Ground-state energy of soft matter in 3 dimensions with the soft-core repulsion 1/(1 + (r/1.3)⁸)

Identical classical particles lie in 3 dimensions at mean density 1, with the pair energy v(r) = 1/(1 + (r/1.3)⁸). They may coincide. Bound e₀, the infimum of the energy per particle e over all periodic configurations, with any cell and any number of particles in it.

Bounds are rounded outwards (lower ones down, upper ones up). Unless stated otherwise, gaps come from the printed bounds, and shares of the gap are rounded so that they add up.

Poisson summation gives, for any smooth and rapidly falling radial h,
e = [ĥ(0) − h(0)]/2 + ½ Σ n (v − h)(r) + ½ Σ m ĥ(k),
where n is the mean number of partners at distance r, m ≥ 0 is the Bragg intensity at |k| > 0 (1 for each reciprocal vector of a lattice), and transforms use exp(−2πik·x). The first term is Cohn and Kumar's bound if h ≤ v and ĥ ≥ 0. Numerically v̂(0) = 11.735, and v̂ dips to −0.44 at k = 0.66, so h = v isn't allowed. The bcc crystal has its first Bragg shell at 1.122, and putting that at the dip would take (1.122/0.66)³ = 4.9 particles per site.

The best trial crystal from a wider scan, and four of its rivals, with each pair on a site costing v(0) = 1. Both v and e use the unrounded r, and e covers all shells, with the tail bounded.
crystal | per site | first three r (n) on other sites | v(r) | e, at most
fcc | 5 | 1.919 (60), 2.714 (30), 3.324 (120) | 0.0424, 0.00276, 0.000546 | 3.3609
ideal hcp | 5 | 1.919 (60), 2.714 (30), 3.134 (10) | 0.0424, 0.00276, 0.000875 | 3.3610
bcc | 5 | 1.866 (40), 2.154 (30), 3.047 (60) | 0.0526, 0.0173, 0.00110 | 3.3749
fcc | 4 | 1.782 (48), 2.52 (24), 3.086 (96) | 0.0743, 0.00499, 0.000990 | 3.413
ideal hcp | 4 | 1.782 (48), 2.52 (24), 2.91 (8) | 0.0743, 0.00499, 0.00159 | 3.413

A certificate of degree 3. With x = 0.3πr² and y = πk²/0.3, the transform takes x, x², x³ times e⁻ˣ to 1.5 − y, 3.75 − 5y + y², 13.125 − 26.25y + 10.5y² − y³ times 0.3^(−3/2) e⁻ʸ. So
h = (0.999 + 0.209x + 0.027x² − 0.0165x³) e⁻ˣ has
ĥ = 0.3^(−3/2) (1.1971875 + 0.089125y − 0.14625y² + 0.0165y³) e⁻ʸ.
Interval arithmetic proves h ≤ v and ĥ ≥ 0. It's nearly tight at r = 0 (v = 1.000, h = 0.9990), r = 1.9 (v = 0.04583, h = 0.04571) and k = 0.73 (ĥ = 0.00017). With ĥ(0) = 7.2859 it gives e₀ ≥ 3.14.

Higher degrees, verified in the same way, with the best of five widths. Gaps are relative to the correlation energy, 2.507, by which the upper bound undercuts the 5.868 of uncorrelated particles. The shells (uncertified) are the first with a weight over 0.001 in the relaxed optimum, the cheapest n, m ≥ 0 that obey Poisson's formula to that degree. No configuration need have them.
degree | x/πr² | r (n) | k (m) | lower bound | gap | seconds (for that width)
3 | 0.3 | 0 (3.24), 1.898 (66.5) | 0.735 (18) | 3.150 | 8.4% | 0.03
7 | 0.3 | 0 (3.57), 1.9 (62.3), 3.218 (167) | 0.691 (13.7), 1.216 (69.3) | 3.2705 | 3.6% | 0.06
15 | 0.25 | 0 (3.61), 1.9 (61.7), 3.115 (116) | 0.686 (13.4), 1.126 (25.4) | 3.2886 | 2.9% | 0.1
27 | 0.15 | 0 (3.61), 1.9 (61.8), 3.114 (115) | 0.686 (13.4), 1.124 (25) | 3.2898 | 2.8% | 0.2
41 | 0.15 | 0 (3.61), 1.9 (61.7), 3.112 (115) | 0.686 (13.4), 1.124 (24.9) | 3.2899 | 2.8% | 0.3
So 3.2899 ≤ e₀ ≤ 3.3609.

The gap, from unrounded values, shell by shell in the best trial state:
shell | n or m | share of gap
r = 0 | 4 | under 0.1%
r = 1.919 | 60 | 1.8%
r = 2.714 | 30 | 17.0%
k = 0.638 | 8 | 52.6%
k = 0.737 | 6 | 18.3%
k = 1.042 | 12 | 6.3%
Farther shells supply 4.0%.

The last h also proves e₀ ≥ 3.7899ρ − 0.5 at every density ρ. If no two particles are closer than r₀, h ≤ v is only needed beyond it, and degree 41 gives e ≥ 3.3046 for r₀ = 0.1, e ≥ 3.3502 for r₀ = 0.2 and e ≥ 3.4332 for r₀ = 0.3. So no configuration that keeps all particles 0.3 apart can reach e₀.